Quantum bond vibrations in a C₁₁H₇ skeleton with one four-membered ring and two six-membered rings

In a Su–Schrieffer–Heeger model without Coulomb terms, 11 π electrons in all, each of spin ½, move on 11 carbon atoms, bonded along 1–2–3–4–5–6–7–8–1, 3–11–10–9–5, 4–7. The one-electron matrix h has −t on each of the 13 bonds, and each t is the coordinate of its own untruncated oscillator, with the potential (t − 1)²/κ and the quantum ω. In units of an unstrained bond's hopping, κ = 0.8 and ω = 0.05. Enclose the ground energy E, counted from the free oscillators' zero-point energy.

Bounds are rounded outwards (lower ones down, upper ones up), and both terms of a bond's energy are rounded so as to lower it. The tables' gaps come from the printed numbers.

At t = 1, det(x + h) = x(x − 1)(x + 1)(x² − x − 1)(x² + x − 1)(x⁴ − 9x² + 17). The occupied Hückel levels are −2.511, −1.642, −1.618, −1.000, −0.618, 0, the last singly, which give −14.778. A Lewis structure that doubles 1–8, 3–11, 4–7, 5–6, 9–10, at t = 1.8, gives E ≤ −5·2.8 = −14.

At any geometry the electrons' energy is at least −tr|X|, with X = h − μ, and tr|X| ≤ tr(A + XA⁻¹X)/2 for every matrix A > 0. That is quadratic in the t's, so H lies above a set of softened harmonic oscillators. For μ = 0 and a diagonal A, each atom adds −A/2. A bond gains −ct², with c the mean of 1/A on its two atoms, and its ground energy is −c/(1 − κc) + (ω/2)(√(1 − κc) − 1).
A = 2.3, as in McClelland's bound, gives E ≥ −11·1.15 − 13(0.6667 + 0.0049) = −21.3808. Better, take A = 2.2 on the seven atoms with two bonds and 2.6 on the four atoms with three bonds:
four bonds of type 2–2: c = 5/11, 1 − κc = 7/11, energy −0.7143 − 0.0051
six bonds of type 2–3: c = 60/143, 1 − κc = 95/143, energy −0.6316 − 0.0047
three bonds of type 3–3: c = 5/13, 1 − κc = 9/13, energy −0.5556 − 0.0042
So E ≥ −(7·2.2 + 4·2.6)/2 − 4·0.7194 − 6·0.6363 − 3·0.5598 = −21.2748.

From above, relaxing the bonds to t = 1 + κp, with p the bond order, moves the levels to −3.58, −2.47, −2.36, −1.48, −1.00, 0, at an elastic cost of 3.496. From the unrounded levels, that determinant gives E ≤ −18.256, and mixing in states with one phonon and one electron–hole pair gives E ≤ −18.285 (30 ms). The tables give upper minus lower bound relative to the upper bound's gain over Hückel, here 3.507. The choice A = |X|, with μ at the Fermi level, makes the inequality exact at one geometry, but here μ lies on the half-filled level, so |X| is singular. The first two rows are worked above, and the last bound is a separate certificate with a full matrix A.
A | E ≥ | gap
a number | −21.3808 | 88%
by number of bonds | −21.2748 | 85%
optimized (0.2 s) | −18.622 | 9.6%

The optimized A leaves frequencies of 0.04, 0.40, 0.61, 0.62, 0.64, 0.69, 0.70, 0.73, 0.75, 0.79, 0.80, 0.82, 0.85 times ω. Against the determinant it loses 0.366, 69% of that in the potential's minimum and 31% in zero-point energy, while the phonon admixture gains 0.029. Uncertified:
bonds | relaxed t | mean t in the lower bound
1–2, 10–11 | 1.60 | 1.58
1–8, 9–10 | 1.47 | 1.48
2–3, 3–11 | 1.40 | 1.41
3–4 | 1.50 | 1.47
4–5, 4–7 | 1.31 | 1.32
5–6, 6–7 | 1.38 | 1.37
5–9, 7–8 | 1.55 | 1.53

one change | range of relaxed t | E ≥, optimized A | E ≤ | gap
ω = 0.03 | as above | −18.576 | −18.274 | 8.6%
ω = 0.3 | as above | −19.165 | −18.406 | 21%
ω = 0.5 | as above | −19.557 | −18.485 | 29%
ω = 1 | as above | −20.441 | −18.638 | 47%
κ = 0.1 | 1.04 to 1.07 | −15.283 | −15.216 | 15%
κ = 0.2 | 1.08 to 1.14 | −15.758 | −15.654 | 12%
κ = 0.3 | 1.12 to 1.22 | −16.232 | −16.092 | 11%
κ = 1.2 | 1.45 to 1.91 | −20.566 | −20.046 | 9.9%
κ = 1.5 | 1.55 to 2.17 | −22.037 | −21.373 | 10%